Rydberg blockade on an 11-site patch of the maple-leaf lattice, at detuning Δ = 1

11 atoms sit on a triangular grid of spacing 1 (dots are empty):
 1   2   .   3   4
   5   6   7   8
 .   9  10  11   .
A radius of 1.3 blockades 19 pairs: 1–2, 1–5, 2–5, 2–6, 3–4, 3–7, 3–8, 4–8, 5–6, 5–9, 6–7, 6–9, 6–10, 7–8, 7–10, 7–11, 8–11, 9–10, 10–11. No such pair may be doubly excited. In units of half the Rabi frequency, H = −Σ σˣᵢ − Δk on the allowed configurations, where k counts excited atoms and Δ = 1. Bound the lowest energy E₀.

Bounds, including those on Hψ/ψ, ⟨k⟩ and the cliques' levels, are rounded outwards (lower ones down, upper ones up). Widths come from the printed bounds.

Keeping the blockade only inside the cliques {1,2,5}, {3,4}, {6,9,10}, {7,8,11} enlarges the space, which can only lower the energy. Each clique is then a superatom whose drive grows as √size, with lowest level −(1 + √(1 + 4×3))/2 > −2.303 and −(1 + √(1 + 4×2))/2 = −2, so E₀ ≥ −3×2.303 − 2 = −8.909.

Off-diagonal elements are ≤ 0, so E₀ ≥ min Hψ/ψ for any ψ > 0 (Barta). The N(k) configurations with k excitations leave at most F(k) atoms free to be excited. Take ψ = 0.81ᵏ. Then Hψ/ψ (last column) is lowest for an excited set that leaves the most free:
k | N | such a set | its free atoms | F | −k/0.81 − k − 0.81F ≥
0 | 1 | {} | {1…11} | 11 | −8.91
1 | 11 | {1} | {3,4,6…11} | 8 | −8.72
2 | 36 | {1,4} | {6,7,9,10,11} | 5 | −8.52
3 | 37 | {1,3,11} | {6,9} | 2 | −8.33
4 | 8 | {1,3,6,11} | {} | 0 | −8.94
So this ψ gives E₀ ≥ −8.94. From above, ψ = 0.8ᵏ weights the rows by N×0.64ᵏ ≈ 1, 7.04, 14.7, 9.70, 1.34. The unrounded weights give ⟨k⟩ ≥ 2.098, so E₀ ≤ −(1 + 2/0.8)⟨k⟩ ≤ −7.34.

Now let ψ be any function of k. Barta gives E₀ ≥ −8.54 if every ratio r(k) = ψ(k+1)/ψ(k) has F(k)r(k) ≤ 8.54 − k − k/r(k−1). Rounding each down:
  r(0) = 8.54/11 → 0.776
  r(1) = (8.54 − 1 − 1/0.776)/8 → 0.781
  r(2) = (8.54 − 2 − 2/0.781)/5 → 0.795
  r(3) = (8.54 − 3 − 3/0.795)/2 → 0.883
and finally 8.54 − 4 − 4/0.883 ≈ 0.010 ≥ 0. This is a tridiagonal eigenproblem with squared off-diagonals (k+1)F(k) = 11, 16, 15, 8. Rayleigh's upper bound replaces F(k) by its mean (k+1)N(k+1)/N(k), giving 11, 2²×36/11 ≈ 13.1, 3²×37/36 ≈ 9.25, 4²×8/37 ≈ 3.46.

Or each excited atom brings its own factor:
atoms | neighbours | factor | true occupation ≈
1, 4 | 1: {2,5} | 0.87 | 0.41
2, 3 | 2: {1,5,6} | 0.87 | 0.21
9, 11 | 9: {5,6,10} | 0.87 | 0.47
5, 8 | 5: {1,2,6,9} | 0.54 | 0.02
10 | 10: {6,7,9,11} | 0.54 | 0.03
6, 7 | 6: {2,5,7,9,10} | 0.87 | 0.11
Of the 93 configurations, none is worse than the first of these three:
  {2,3,9,11} excited, none free: −4 − 4/0.87 ≥ −8.598
  {1,3,9,11} excited, none free: −4 − 4/0.87 ≥ −8.598
  {2,4,7,9} excited, none free: −4 − 4/0.87 ≥ −8.598
So E₀ ≥ −8.598, against −8.94 with one factor.

Barta's and Rayleigh's bounds, each optimized separately, with parameters counted after symmetry and widths relative to the 3.738 that driving provably gains below −4:
  ψ(k), from the two tridiagonal eigenvalues (4 parameters): [−8.5365, −7.3996], 30%
  a factor per excited atom (6 parameters): [−8.5871, −7.7043], 24%
  × a function of k (9 parameters): [−8.3100, −7.7112], 16%
  × a factor per free atom (14 parameters): [−7.8444, −7.7357], 2.9%
  × pair factors at distance 2 in the blockade graph (19 parameters): [−7.7837, −7.7368], 1.3%
  eigenvector (all 93 configurations): [−7.7381, −7.7380]

Eigenvectors also give E₀ ≥ −7.1435 at Δ = 0.75 and −8.3848 at 1.25. By concavity in Δ, the ground state's ⟨k⟩ lies between 4(7.738 − 7.1435) = 2.378 and 4(8.3848 − 7.738) = 2.5872.